Which excitation classes a density-matrix bound needs: H₂BO⁻, (10e, 9o)

The model geometry is planar C2v, with these bond lengths in Å: B–O 1.28; each B–H 1.28. Angle: H1–B–H2 111°. H is the Coulomb Hamiltonian of 10 electrons in the 9 natural orbitals of a ¹A₁ CASSCF/STO-3G solution, with 3 inner orbitals (3 a₁) kept full. This finite model is defined by its integrals in double precision, and its lower bounds say nothing about the continuum.

Orbitals (C2v labels; main atomic weights):
1 (b₂): mixed; O 2p 86%, B 2p 14%
2 (a₁): σ(B–O, B–H); B 2s 38%, O 2p 32%, H 1s 29%
3 (a₁): σ(B–O); B 2p 36%, O 2p 35%
4 (b₂): σ(B–H); H 1s 61%, B 2p 31%
5 (b₁): π(B–O); O 2p 65%, B 2p 35%
6 (b₁): π*(B–O); B 2p 65%, O 2p 35%
7 (a₁): σ*(B–O, B–H); B 2s 59%, H 1s 31%
8 (b₂): σ*(B–H); B 2p 55%, H 1s 38%
9 (a₁): σ*(B–O); B 2p 59%, H 1s 15%

The determinant Φ with occupations |222220000⟩ lies at −99.2172 hartree. E is H's lowest singlet eigenvalue, in millihartree (mEh) from there, and −E will be called the correlation energy. If operators are sorted by whether each index is filled or empty in Φ, which classes tighten the lower bound?

Energy bounds are rounded outwards (lower ones down, upper ones up). The gaps and percentages that follow come from the printed numbers.

⟨H⟩ is linear in the one- and two-electron density matrices (the moments), so its minimum under conditions that every state obeys is a lower bound, here certified in interval arithmetic. The minimizing moments are called the optimum. With annihilators a, occupations n = a†a and their total N, ⟨B†B⟩ ≥ 0 for any linear combination B of monomials aa (D), a†a† (Q) or a†a (G). For aaa (T1) or a†aa (T2), the three-electron terms cancel in ⟨B†B + BB†⟩ ≥ 0. The moments are spin-invariant, and obey the sum rules ⟨X(N − 10)⟩ = ⟨XS_z⟩ = 0 for X = 1 or a†a.

Full CI (1,408 ¹A₁ functions) gives a state Ψ with the leading weights |222220000⟩ 0.917, |222202000⟩ 0.032, |122211010⟩ 0.0061, |221211001⟩ 0.0056, |212211100⟩ 0.0052, |221120110⟩ 0.0036 and occupations 1.988, 1.981, 1.976, 1.975, 1.909, 0.092, 0.032, 0.028, 0.019. Ψ proves E ≤ −126.570 and is numerically exact, so a lower bound's gap to that is its own slack. DQG gives E ≥ −149.7 in 0.2 s, a gap of 23.13 mEh, or 18% of the correlation energy.

Write o for an annihilator on the filled orbitals 1, 2, 3, 4 and 5, and v for one on the empty 6, 7, 8 and 9. The column Φ has ⟨B†B⟩, or ⟨B†B + BB†⟩, in Φ for a monomial B on distinct spin orbitals. Moments are uncertified. Barring one class of monomials from the B of DQG gives:
class | monomials | Φ | E ≥ without it | factor on the gap
oo (D) | C(10,2) = 45 | 1 | −153.6 | ×1.17
ov (D) | 10×8 = 80 | 0 | −150.5 | ×1.03
vv (D) | C(8,2) = 28 | 0 | −153.7 | ×1.17
o†o† (Q) | C(10,2) = 45 | 0 | −157.8 | ×1.35
o†v† (Q) | 10×8 = 80 | 0 | −155.1 | ×1.23
v†v† (Q) | C(8,2) = 28 | 1 | −156.4 | ×1.29
o†o (G) | 10×10 = 100 | 0 | −300.5 | ×7.52
o†v (G) | 10×8 = 80 | 0 | −597 | ×20.3
v†o (G) | 8×10 = 80 | 1 | −529 | ×17.4
v†v (G) | 8×8 = 64 | 0 | −255.5 | ×5.57

Without vv, the optimum violates D, for example on orbitals 5 [π(B–O)], 6 [π*(B–O)] and 7 [σ*(B–O, B–H)]. Take B₁ = a₅↓a₅↑, B₂ = a₆↓a₆↑ and B₃ = a₇↓a₇↑.
rounded mean of | Ψ | optimum
B₁†B₁ = n₅↑n₅↓ | 0.944 | 0.939
B₂†B₂ = n₆↑n₆↓ | 0.035 | 0.046
B₃†B₃ = n₇↑n₇↓ | 0.006 | 0.007
B₁†B₂ = a†₅↑a†₅↓a₆↓a₆↑ | −0.177 | −0.189
B₁†B₃ = a†₅↑a†₅↓a₇↓a₇↑ | −0.014 | −0.035
B₂†B₃ = a†₆↑a†₆↓a₇↓a₇↑ | 0.004 | −0.012
For B = B₁ + 3B₂ + 3B₃, the last column gives ⟨B†B⟩ = 0.939 + 9×0.046 + 9×0.007 − 6×0.189 − 6×0.035 − 18×0.012 = −0.144, against 0.239 in Ψ.

Without o†o†, the optimum violates Q, for example on orbitals 5 [π(B–O)] and 6 [π*(B–O)]. Take B₁ = a†₆↑a†₆↓ and B₂ = a†₅↑a†₅↓.
rounded mean of | Ψ | optimum
B₁†B₁ = (1−n₆↑)(1−n₆↓) = 1 − n₆↑ − n₆↓ + n₆↑n₆↓ | 0.944 | 0.926
B₂†B₂ = (1−n₅↑)(1−n₅↓) = 1 − n₅↑ − n₅↓ + n₅↑n₅↓ | 0.035 | 0.027
B₁†B₂ = a₆↓a₆↑a†₅↑a†₅↓ = a†₅↑a†₅↓a₆↓a₆↑ | −0.177 | −0.188
In the last column the cross term's size exceeds the Cauchy–Schwarz limit √(0.926×0.027) = 0.158. For B = B₁ + 4B₂, ⟨B†B⟩ = 0.926 + 16×0.027 − 8×0.188 = −0.146, against 0.088 in Ψ.

Without o†v, the optimum violates G, for example on orbitals 3 [σ(B–O)], 5 [π(B–O)], 6 [π*(B–O)] and 9 [σ*(B–O)]. Take B₁ = a†₆↓a₅↓, B₂ = a†₅↑a₆↑ and B₃ = a†₃↑a₉↑.
rounded mean of | Ψ | optimum
B₁†B₁ = n₅↓(1−n₆↓) = n₅↓ − n₅↓n₆↓ | 0.952 | 0.849
B₂†B₂ = (1−n₅↑)n₆↑ = n₆↑ − n₅↑n₆↑ | 0.043 | 0.114
B₃†B₃ = (1−n₃↑)n₉↑ = n₉↑ − n₃↑n₉↑ | 0.006 | 0.075
B₁†B₂ = a†₅↓a₆↓a†₅↑a₆↑ = a†₅↑a†₅↓a₆↓a₆↑ | −0.177 | −0.301
B₁†B₃ = a†₅↓a₆↓a†₃↑a₉↑ = −a†₃↑a†₅↓a₉↑a₆↓ | −0.043 | −0.263
B₂†B₃ = a†₆↑a₅↑a†₃↑a₉↑ = −a†₃↑a†₆↑a₉↑a₅↑ | 0.012 | −0.008
For B = B₁ + 2B₂ + 2B₃, the last column gives ⟨B†B⟩ = 0.849 + 4×0.114 + 4×0.075 − 4×0.301 − 4×0.263 − 8×0.008 = −0.715, against 0.364 in Ψ.

Now add one three-index class to DQG. An eigenvalue is the least value of a condition's mean square over B with coefficients of norm 1, here at the DQG optimum (– if above −10⁻⁵).
class | monomials | Φ | eigenvalue | E ≥ | gap closed
ooo (T1) | C(10,3) = 120 | 1 | – | −149.7 | 0%
oov (T1) | C(10,2)×8 = 360 | 0 | −0.0053 | −144.09 | 24%
ovv (T1) | 10×C(8,2) = 280 | 0 | −0.0049 | −146.48 | 14%
vvv (T1) | C(8,3) = 56 | 1 | – | −149.7 | 0%
o†oo (T2) | 10×C(10,2) = 450 | 0 | −0.0045 | −149.1 | 2.6%
o†ov (T2) | 10×10×8 = 800 | 0 | −0.0052 | −144.93 | 21%
o†vv (T2) | 10×C(8,2) = 280 | 1 | – | −149.7 | 0%
v†oo (T2) | 8×C(10,2) = 360 | 1 | – | −149.7 | 0%
v†ov (T2) | 8×10×8 = 640 | 0 | −0.0051 | −146.09 | 16%
v†vv (T2) | 8×C(8,2) = 224 | 0 | −0.0016 | −149.6 | 0.4%

Within oov, the DQG optimum violates T1, for example on orbitals 1 [mixed], 4 [σ(B–H)] and 8 [σ*(B–H)]. For B = a₈↑a₄↑a₁↑ (braces are anticommutators), {B†, B} = n₁↑n₄↑n₈↑ + (1−n₁↑)(1−n₄↑)(1−n₈↑) = 1 − n₁↑ − n₄↑ − n₈↑ + n₁↑n₄↑ + n₁↑n₈↑ + n₄↑n₈↑ has the mean 0.003 in Ψ, but −0.003 in that optimum. Alone, this inequality gives E ≥ −149.5, closing 0.9% of the gap.

Two classes in the same B also bring their cross terms. The best six of the 21 pairs within T1 or T2:
pair | their separate shares | E ≥ | gap closed
o†ov with v†vv | 21% and 0.4% | −139.44 | 44%
o†oo with v†ov | 2.6% and 16% | −139.99 | 42%
ooo with ovv | 0% and 14% | −140.01 | 42%
oov with ovv | 24% and 14% | −140.10 | 42%
o†ov with v†oo | 21% and 0% | −140.60 | 39%
o†ov with v†ov | 21% and 16% | −141.03 | 37%

Across o†ov and v†vv, the DQG optimum violates T2, for example on orbitals 1 [mixed], 3 [σ(B–O)], 7 [σ*(B–O, B–H)], 8 [σ*(B–H)] and 9 [σ*(B–O)]. Take B₁ = a†₇↓a₉↑a₈↑, B₂ = a†₁↓a₇↑a₃↑ and B₃ = a†₈↓a₉↑a₇↑, with {B₁†, B₂} = 0.
rounded mean of | Ψ | DQG
{B₁†, B₁} = (1−n₇↓)n₈↑n₉↑ + n₇↓(1−n₈↑)(1−n₉↑) = n₇↓ − n₇↓n₈↑ − n₇↓n₉↑ + n₈↑n₉↑ | 0.0101 | 0.0083
{B₂†, B₂} = (1−n₁↓)n₃↑n₇↑ + n₁↓(1−n₃↑)(1−n₇↑) | 0.0074 | 0.0079
{B₃†, B₃} = n₇↑(1−n₈↓)n₉↑ + (1−n₇↑)n₈↓(1−n₉↑) | 0.0088 | 0.0060
{B₁†, B₃} = −[n₉↑ + (1−n₉↑)]a†₈↑a†₈↓a₇↓a₇↑ = −a†₈↑a†₈↓a₇↓a₇↑ | −0.0044 | −0.0058
{B₂†, B₃} = −[n₇↑ + (1−n₇↑)]a†₃↑a†₈↓a₉↑a₁↓ = −a†₃↑a†₈↓a₉↑a₁↓ | −0.0041 | −0.0064
For B = B₁ + B₂ + 2B₃, the last column gives ⟨B†B + BB†⟩ = 0.0083 + 0.0079 + 4×0.0060 − 4×0.0058 − 4×0.0064 = −0.0086, against 0.0187 in Ψ. Alone, this 3×3 block gives E ≥ −149.5, closing 0.9% of the gap.

Across o†oo and v†ov, the DQG optimum violates T2, for example on orbitals 3 [σ(B–O)], 4 [σ(B–H)], 8 [σ*(B–H)] and 9 [σ*(B–O)]. Take B₁ = a†₄↓a₃↓a₃↑ and B₂ = a†₈↑a₉↑a₃↑.
rounded mean of | Ψ | DQG
{B₁†, B₁} = n₃↑n₃↓(1−n₄↓) + (1−n₃↑)(1−n₃↓)n₄↓ = n₄↓ + n₃↑n₃↓ − n₃↑n₄↓ − n₃↓n₄↓ | 0.0127 | 0.0132
{B₂†, B₂} = n₃↑(1−n₈↑)n₉↑ + (1−n₃↑)n₈↑(1−n₉↑) | 0.0050 | −0.0002
{B₁†, B₂} = [n₃↑ + (1−n₃↑)]a†₃↓a†₈↑a₉↑a₄↓ = a†₃↓a†₈↑a₉↑a₄↓ | −0.0024 | −0.0037
The last column's −0.0002 for B₂ is already impossible, and the cross term makes it worse. For B = B₁ + 3B₂, ⟨B†B + BB†⟩ = 0.0132 − 9×0.0002 − 6×0.0037 = −0.0108, against 0.0433 in Ψ. Alone, this 2×2 block gains next to nothing.

From the best pair, classes are added according to the eigenvalue that they expose at the last optimum.
added | eigenvalue | spin-adapted operators | E ≥ | gap over −E | DQG gap closed | seconds
o†ov, v†vv | −0.0067 | 388 | −139.44 | 10% | 44% | 0.5
v†oo | −0.013 | 528 | −132.84 | 5.0% | 73% | 0.7
v†ov | −0.0031 | 768 | −130.41 | 3.0% | 83% | 1.4
o†oo | −0.0010 | 943 | −128.231 | 1.3% | 93% | 2.5
o†vv | −0.00023 | 1053 | −127.243 | 0.53% | 97% | 3.0
ooo, oov, ovv, vvv | not calculated | 1377 | −127.243 | 0.53% | 97% | 3.3

With 28% of the operators, o†ov and v†vv bring 46% of what all of T1 and T2 bring.